Certified correlations of a spin-(½, 5/2, ½) Heisenberg strip with three sites, one square and one pendant spin per cell

Each cell n ∈ ℤ has spins aₙ, bₙ and cₙ of lengths ½, 5/2 and ½ (ħ = 1), and

H = Σₙ [aₙ·bₙ + aₙ·bₙ₊₁ + bₙ·aₙ₊₁ + bₙ·cₙ].

Bound the mean of O = aₙ·bₙ₊₁, averaged over n, in every ground state, and then other correlations.

Bounds, including those on probabilities, are rounded outwards (lower ones down, upper ones up). Widths and probabilities come from the printed bounds.

The spectrum of O runs from −1.75 to 1.25. A matrix-product state of bond dimension χ = 48 has energy at most U = −5.8467 per cell. A ground state of H is a trial state for H + tΣₙO, so if that operator's energy is at least L(t), then t⟨O⟩ ≥ L(t) − U.

For t = −1, that operator is the sum of the translates of

K = a₂·b₂ + b₁·a₂ + b₁·c₁.

The cluster also holds a₁, which this operator leaves free but the sectors count. The lowest sectors of K begin at −4.175 for total spin 5/2, −4.7134 for 7/2 and −4.7134 for 9/2. So ⟨O⟩ ≤ (−4.714 + 5.8467)/(−1) ≤ −1.132.

Averaged over translations, any state's density matrix on the consecutive sites b₁, c₁, a₂, b₂, c₂, a₃, b₃, c₃ (written b₁…c₃) has equal marginals on its first and last five spins. Minimizing the energy over all such matrices, at round values of t picked with hindsight from the optimization below, gives:

t | L(t) | ⟨O⟩
−1 | −4.670 | ≤ −1.176
−0.5 | −5.229 | ≤ −1.235
−0.2 | −5.6152 | ≤ −1.157
0.5 | −6.611 | ≥ −1.529
1 | −7.374 | ≥ −1.528
2 | −8.971 | ≥ −1.563

With t optimized for each side, and shown rounded, the interval closes as follows. Each row rests on separate certificates, which are not printed. At infinite t, H drops out, which leaves a bound on O alone, such as an end of its spectrum. Widths are fractions of the operator's spectral range.

best cluster tried of each length, by L(0) | L(0) | best t (lower, upper) | ⟨O⟩ | width | time
a₁…b₂ | −6.288 | ∞, −1.042 | −1.75 to −1.142 | 20% | 0.3 s
a₁…c₂ | −6.259 | ∞, −1.039 | −1.75 to −1.165 | 20% | 0.5 s
b₁…b₃ | −5.893 | 0.71, −0.522 | −1.538 to −1.231 | 10% | 2 s
b₁…c₃ | −5.889 | 0.71, −0.497 | −1.522 to −1.236 | 9.5% | 7 s

Without any U, b₁…c₃ allows −1.75 to 1.25; with U = −4.99999 (χ = 1), −1.75 to −0.440; with U = −5.625 (χ = 2), −1.667 to −0.956; with U = −5.806 (χ = 4), −1.567 to −1.166.

The same method bounds other means. The last two columns, from the density matrix that gives L(0) and from the trial state, are uncertified.

operator | spectral range | proved on b₁…c₃ | width | at L(0) | trial state
aₙ·bₙ | 3 | −1.519 to −1.235 | 9.5% | −1.392 | −1.390
aₙ·bₙ₊₁ | 3 | −1.522 to −1.236 | 9.5% | −1.392 | −1.371
bₙ·cₙ | 3 | −1.75 to −1.621 | 4.3% | −1.713 | −1.715
cₙ·aₙ₊₁ | 1 | 0.188 to 0.245 | 5.7% | 0.225 | 0.219
aₙ·cₙ | 1 | 0.189 to 0.245 | 5.6% | 0.225 | 0.223
cₙ·bₙ₊₁ | 3 | −1.286 to −0.763 | 17% | −1.048 | −1.008
aₙ·aₙ₊₁ | 1 | 0.211 to 0.25 | 3.9% | 0.250 | 0.232
bₙ·bₙ₊₁ | 15 | 5.466 to 6.129 | 4.4% | 5.878 | 5.744
cₙ·cₙ₊₁ | 1 | 0.110 to 0.227 | 12% | 0.180 | 0.172

These averages over n have consequences. The spins aₙ and bₙ add up to 2 with mean probability 82.8 to 92.3%. The spins aₙ and bₙ₊₁ add up to 2 with mean probability 82.8 to 92.4%. The spins bₙ and cₙ are entangled for at least some n, as −1.621 < −1.25, the limit for separable states.